Spectral gap of a quantum graph with 13 vertices and 20 wires

The wires are AD, BC, BJ, CD, CE, EF, FH, FI, FJ, GH, HJ, IM, JK of length 1; AB, AG, AI, BK, DG, EL, GK of length 2. The Hamiltonian is −d²/dx², with ψ continuous and outgoing slopes that add up to zero at each vertex, so λ₁ = 0. Bound the gap λ₂. Does deleting a wire raise it or lower it?

Bounds are rounded outwards (lower ones down, upper ones up). Percentages and ratios come from the printed bounds.

Cutting EL or IM disconnects the graph, so rearrangement compares it only with an interval of the same length 27 (Nicaise): λ₂ ≥ π²/729 ≥ 0.0135.

From above, take ψ linear on each wire, with A = −2, B = −1, C = 1, D = −1, E = 5, F = 1, G = −2, H = −1, I = 0, J = −1, K = −2, L = 12, M = 0.

wire | ℓ | ∫ψ′² | ∫ψ | ∫ψ²
AB | 2 | 1/2 | −3 | 14/3
AD | 1 | 1 | −3/2 | 7/3
AG | 2 | 0 | −4 | 8
AI | 2 | 2 | −2 | 8/3
BC | 1 | 4 | 0 | 1/3
BJ | 1 | 0 | −1 | 1
BK | 2 | 1/2 | −3 | 14/3
CD | 1 | 4 | 0 | 1/3
CE | 1 | 16 | 3 | 31/3
DG | 2 | 1/2 | −3 | 14/3
EF | 1 | 16 | 3 | 31/3
EL | 2 | 49/2 | 17 | 458/3
FH | 1 | 4 | 0 | 1/3
FI | 1 | 1 | 1/2 | 1/3
FJ | 1 | 4 | 0 | 1/3
GH | 1 | 1 | −3/2 | 7/3
GK | 2 | 0 | −4 | 8
HJ | 1 | 0 | −1 | 1
IM | 1 | 0 | 0 | 0
JK | 1 | 1 | −3/2 | 7/3
all | 27 | 80 | −2 | 650/3

With its mean removed, λ₂ ≤ 80/(650/3 − (−2)²/27) = 1080/2923 ≤ 0.3695.

On all such functions, ∫ψ′² − 0.36∫ψ² has the diagonal (1.66, 2.28, 2.64, 2.02, 2.02, 3.52, 1.66, 2.64, 2.02, 3.52, 1.4, 0.26, 0.88) and the off-diagonals −1.06 for ℓ = 1 and −0.62 for ℓ = 2. Of its pivots 1.66, 2.05, 2.09, 0.502, 0.664, 1.83, −7.77, 2.80, 2.24, 3.25, 1.50, 0.0094, 0.258, one is negative, so these functions' gap exceeds 0.36. The rest of a general ψ vanishes at the vertices, adds its energy without a cross term, and costs at least π²/4. By Cauchy–Schwarz, 1/λ₂ ≤ 1/0.36 + 4/π², so λ₂ ≥ 0.3141. Dividing the wires into equal elements, the same two arguments give:

length | nodes | lower | upper | width/upper | time
1 | 20 | 0.328 | 0.340 | 3.5% | 1 ms
1/2 | 47 | 0.3301 | 0.3330 | 0.87% | 3 ms
1/4 | 101 | 0.33049 | 0.33120 | 0.21% | 6 ms
1/8 | 209 | 0.33059 | 0.33077 | 0.054% | 20 ms

On a wire of length ℓ, a solution of energy k² is fixed by its end values, which allows an exact count. The number of levels below k² is Σ⌊kℓ/π⌋ plus the number of negative Gaussian pivots of the vertex matrix with diagonal Σ cot kℓ and off-diagonals −1/sin kℓ.

Here every kℓ is below π, so only the pivots count.

k | pivots, A to M | count
0.57499 | 2.89, 3.57, 3.68, 0.912, 1.29, 3.56, −10.5, 4.97, 3.94, 5.68, 2.64, 5.6×10⁻⁵, 0.240 | 1
0.575 | 2.89, 3.57, 3.68, 0.912, 1.29, 3.56, −10.5, 4.97, 3.94, 5.68, 2.64, 1.9×10⁻⁵, −0.203 | 2

The count alone gives 0.330613 ≤ λ₂ ≤ 0.330625, and its lower bound is 24 times the first one.

Deleting a wire removes both a connection and some length. The same count is repeated for each wire that lies on a loop.

deleted | trial ψ at its vertices | new λ₂ ≥ | new λ₂ ≤ | change of midpoint
CE | 1, 5 | 0.21030 | 0.21031 | −36%
EF | 5, 1 | 0.19204 | 0.19205 | −42%
AI | −2, 0 | 0.30110 | 0.30111 | −8.9%
BC | −1, 1 | 0.28058 | 0.28059 | −15%
CD | 1, −1 | 0.26646 | 0.26647 | −19%
FH | 1, −1 | 0.29912 | 0.29913 | −9.5%
FJ | 1, −1 | 0.29852 | 0.29853 | −9.7%
AB | −2, −1 | 0.33002 | 0.33003 | −0.18%
AD | −2, −1 | 0.31973 | 0.31974 | −3.3%
BK | −1, −2 | 0.33138 | 0.33139 | +0.23%
DG | −1, −2 | 0.32991 | 0.32992 | −0.21%
FI | 1, 0 | 0.19552 | 0.19553 | −41%
GH | −2, −1 | 0.29671 | 0.29672 | −10%
JK | −1, −2 | 0.31523 | 0.31525 | −4.7%
AG | −2, −2 | 0.33984 | 0.33985 | +2.8%
BJ | −1, −1 | 0.33126 | 0.33127 | +0.20%
GK | −2, −2 | 0.33869 | 0.33870 | +2.4%
HJ | −1, −1 | 0.33126 | 0.33127 | +0.20%

Among these, the largest rise is 2.8%, for AG, and the largest fall is 42%, for EF.